The low levels of HeH₄⁵⁺ as a trigonal umbrella

Nucleus 1 (charge 2) is at (0,0,0); nuclei 2–4 (charge 1) are at height z = −1.5, 1.8 from the z axis, at azimuths 0°, 120° and 240°; nucleus 5 (charge 1) is at (0,0,3). They are held fixed. An electron in ℝ³, at distances r₁, …, r₅ from them, has H = −½Δ − 2/r₁ − 1/r₂ − 1/r₃ − 1/r₄ − 1/r₅ in atomic units. Which levels lie below −1.28, and in what order?

Bounds are rounded outwards (lower ones down, upper ones up). Gaps come from the printed bounds.

The point group C₃v makes the sites within {2–4} equivalent. Its 3 symmetry sectors are named here by a function that belongs to each, about the centroid, (s) being the invariant one and φ the azimuth; (x,y) is 2-fold. The second level of (s) is called 2(s). One s orbital on each of the 5 sites spans 3×(s) and (x,y), and the 15 p orbitals span 4×(s), 5×(x,y) and (sin 3φ).

The table gives the distances Rᵢⱼ and, from their unrounded values, the potential of the other charges Zⱼ and ⟨H⟩ (rounded up) in each nucleus's own 1s orbital.
site | to 1 | to 2 | to 3 | to 4 | to 5 | Σ Zⱼ/Rᵢⱼ | 1s energy
1 | 0 | 2.34 | 2.34 | 2.34 | 3 | 1.61 | −3.61
2 | 2.34 | 0 | 3.12 | 3.12 | 4.85 | 1.70 | −2.16
5 | 3 | 4.85 | 4.85 | 4.85 | 0 | 1.29 | −1.77

By Birman–Schwinger, the levels below −(1.6)²/2 are as many as the eigenvalues above 1.6 of Σ ZᵢPᵢₙ/n, where Zᵢ is site i's charge and Pᵢₙ projects on its shell n of Sturmians (hydrogen orbitals with exponent 1.6) in the inner product of −½Δ + 1.28. Past shell N, replacing 1/n by 0 can only lower that count, and by 1/(N+1) only raise it. The larger count is finite once 6/(N+1) < 1.6, from N = 3 on. Interval arithmetic gives these numbers of levels in each sector, and of states in all:
N | (s) | (x,y) | others | states | time
2 | ≥1 | ≥0 | ≥0 | ≥1 | 30 ms
3 | 2–13 | 1–10 | 0–1 | 4–34 | 30 ms
4 | 3–7 | 1–4 | 0 | 5–15 | 30 ms
6 | 4–6 | 3 | 0 | 10–12 | 70 ms
8 | 5 | 3 | 0 | 11 | 0.3 s
So exactly 11 states, not counting spin, lie below −1.28.

Moving the exponent from 1.6 until a count changes encloses each level E.
level | N=4 (0.3 s) | N=8 (0.9 s) | N=12 (6.5 s) | functions | last gap/(−E)
1(s) | [−4.06, −3.02] | [−3.69, −3.53] | [−3.645, −3.591] | 664 | 2%
2(s) | [−2.52, −1.90] | [−2.336, −2.276] | [−2.321, −2.301] | 664 | 0.9%
3(s) | [−2.15, −1.44] | [−1.934, −1.874] | [−1.917, −1.898] | 664 | 1%
4(s) | [−1.87, −1.12] | [−1.588, −1.532] | [−1.573, −1.558] | 664 | 1%
5(s) | [−1.72, −0.93] | [−1.385, −1.332] | [−1.373, −1.362] | 664 | 0.8%
1(x,y) | [−2.32, −1.79] | [−2.168, −2.131] | [−2.1591, −2.1497] | 1078 | 0.4%
2(x,y) | [−1.80, −1.15] | [−1.610, −1.563] | [−1.600, −1.589] | 1078 | 0.7%
3(x,y) | [−1.49, −1.01] | [−1.400, −1.386] | [−1.3982, −1.3967] | 1078 | 0.1%
Of 15 pairs of levels in different sectors, these columns order 6, 14 and 15. N = 12 proves 1(s) < 2(s) < 1(x,y) < 3(s) < 2(x,y) < 4(s) < 3(x,y) < 5(s). For the ground level, the first table's −3.61 is a better ceiling.

The first excitation, to 2(s), costs between 1.28 and 1.35.

With all lengths times 0.5, N = 12 gives 1(s) in [−5.248, −5.234], 2(s) in [−3.2504, −3.2436], 1(x,y) in [−3.0522, −3.0480], 3(s) in [−2.591, −2.575], 2(x,y) in [−1.8946, −1.8910], 4(s) in [−1.9498, −1.9456], 3(x,y) in [−1.74638, −1.74559] and 5(s) in [−1.6252, −1.6198]. So on the way 2(x,y) crosses 4(s).